Certified correlations of a spin-(1, 1, ½, ½) Heisenberg strip with four sites, one square and two pentagons per cell

Each cell n ∈ ℤ has spins aₙ, bₙ, cₙ and dₙ of lengths 1, 1, ½ and ½ (ħ = 1), and

H = Σₙ [aₙ·bₙ + aₙ·aₙ₊₁ + bₙ·bₙ₊₁ + bₙ·cₙ + dₙ·aₙ₊₁ + cₙ·dₙ].

Bound the mean of O = aₙ·bₙ, averaged over n, in every ground state, and then other correlations.

Bounds, including those on probabilities, are rounded outwards (lower ones down, upper ones up). Widths and probabilities come from the printed bounds.

The spectrum of O runs from −2 to 1. A matrix-product state of bond dimension χ = 48 has energy at most U = −4.7308 per cell. A ground state of H is a trial state for H + tΣₙO, so if that operator's energy is at least L(t), then t⟨O⟩ ≥ L(t) − U.

For t = 2, that operator is the sum of the translates of

K = 1.5 a₁·b₁ + 1.5 a₂·b₂ + a₁·a₂ + b₁·b₂ + b₁·c₁ + d₁·a₂ + c₁·d₁.

The lowest sectors of K begin at −8.4361 for total spin 0, −8.135 for 1 and −6.210 for 2. So ⟨O⟩ ≥ (−8.437 + 4.7308)/2 ≥ −1.854.

For t = −1, take

K = a₁·a₂ + b₁·b₂ + b₁·c₁ + d₁·a₂ + c₁·d₁.

The lowest sectors of K begin at −5.3554 for total spin 0, −5.008 for 1 and −3.606 for 2. So ⟨O⟩ ≤ (−5.356 + 4.7308)/(−1) ≤ 0.626.

Averaged over translations, any state's density matrix on the consecutive sites c₁, d₁, a₂, b₂, c₂, d₂, a₃, b₃, c₃ (written c₁…c₃) has equal marginals on its first and last five spins. Minimizing the energy over all such matrices, at round values of t picked with hindsight from the optimization below, gives:

t | L(t) | ⟨O⟩
−2 | −5.771 | ≤ 0.521
−1 | −5.138 | ≤ 0.408
−0.5 | −5.133 | ≤ 0.805
2 | −8.389 | ≥ −1.830
5 | −13.723 | ≥ −1.799
10 | −23.309 | ≥ −1.858

With t optimized for each side, and shown rounded, the interval closes as follows. Each row rests on separate certificates, which are not printed. Widths are fractions of the operator's spectral range.

best cluster tried of each length, by L(0) | L(0) | best t (lower, upper) | ⟨O⟩ | width | time
a₁…b₂ | −5.568 | 3.67, −1.24 | −1.800 to 0.609 | 80% | 0.2 s
a₁…c₂ | −5.542 | 3.6, −1.168 | −1.796 to 0.494 | 76% | 0.3 s
a₁…d₂ | −5.526 | 3.5, −1.171 | −1.788 to 0.491 | 76% | 0.5 s
c₁…c₃ | −5.491 | 3.465, −1.079 | −1.786 to 0.404 | 73% | 14 s

Without any U, c₁…c₃ allows −2 to 1; with U = −3.767 (χ = 1), −1.955 to 0.951; with U = −4.262 (χ = 2), −1.890 to 0.751; with U = −4.609 (χ = 4), −1.819 to 0.511.

The same method bounds other means. The last two columns, from the density matrix that gives L(0) and from the trial state, are uncertified.

operator | spectral range | proved on c₁…c₃ | width | at L(0) | trial state
aₙ·bₙ | 3 | −1.786 to 0.404 | 73% | −1.022 | −1.133
aₙ·aₙ₊₁ | 3 | −2 to −0.597 | 47% | −1.735 | −1.093
bₙ·cₙ | 1.5 | −1 to 0.480 | 99% | −0.150 | −0.755
cₙ·dₙ | 1 | −0.75 to 0.25 | 100% | −0.662 | 0.098
(aₙ·bₙ)² | 3 | 1.035 to 3.394 | 79% | 2.018 | 2.127
aₙ·cₙ | 1.5 | −0.792 to 0.5 | 86% | −0.071 | 0.391
bₙ·dₙ | 1.5 | −0.911 to 0.5 | 94% | 0.065 | −0.303
aₙ·dₙ | 1.5 | −0.753 to 0.5 | 84% | 0.123 | 0.399
bₙ·aₙ₊₁ | 3 | −0.514 to 1 | 50% | 0.798 | 0.769

These averages over n have consequences. The spins bₙ and cₙ add up to ½ with mean probability 1.3 to 100.0%. The signs of ⟨aₙ·bₙ⟩, ⟨bₙ·cₙ⟩, ⟨cₙ·dₙ⟩, ⟨aₙ·cₙ⟩, ⟨bₙ·dₙ⟩, ⟨aₙ·dₙ⟩ and ⟨bₙ·aₙ₊₁⟩ stay open.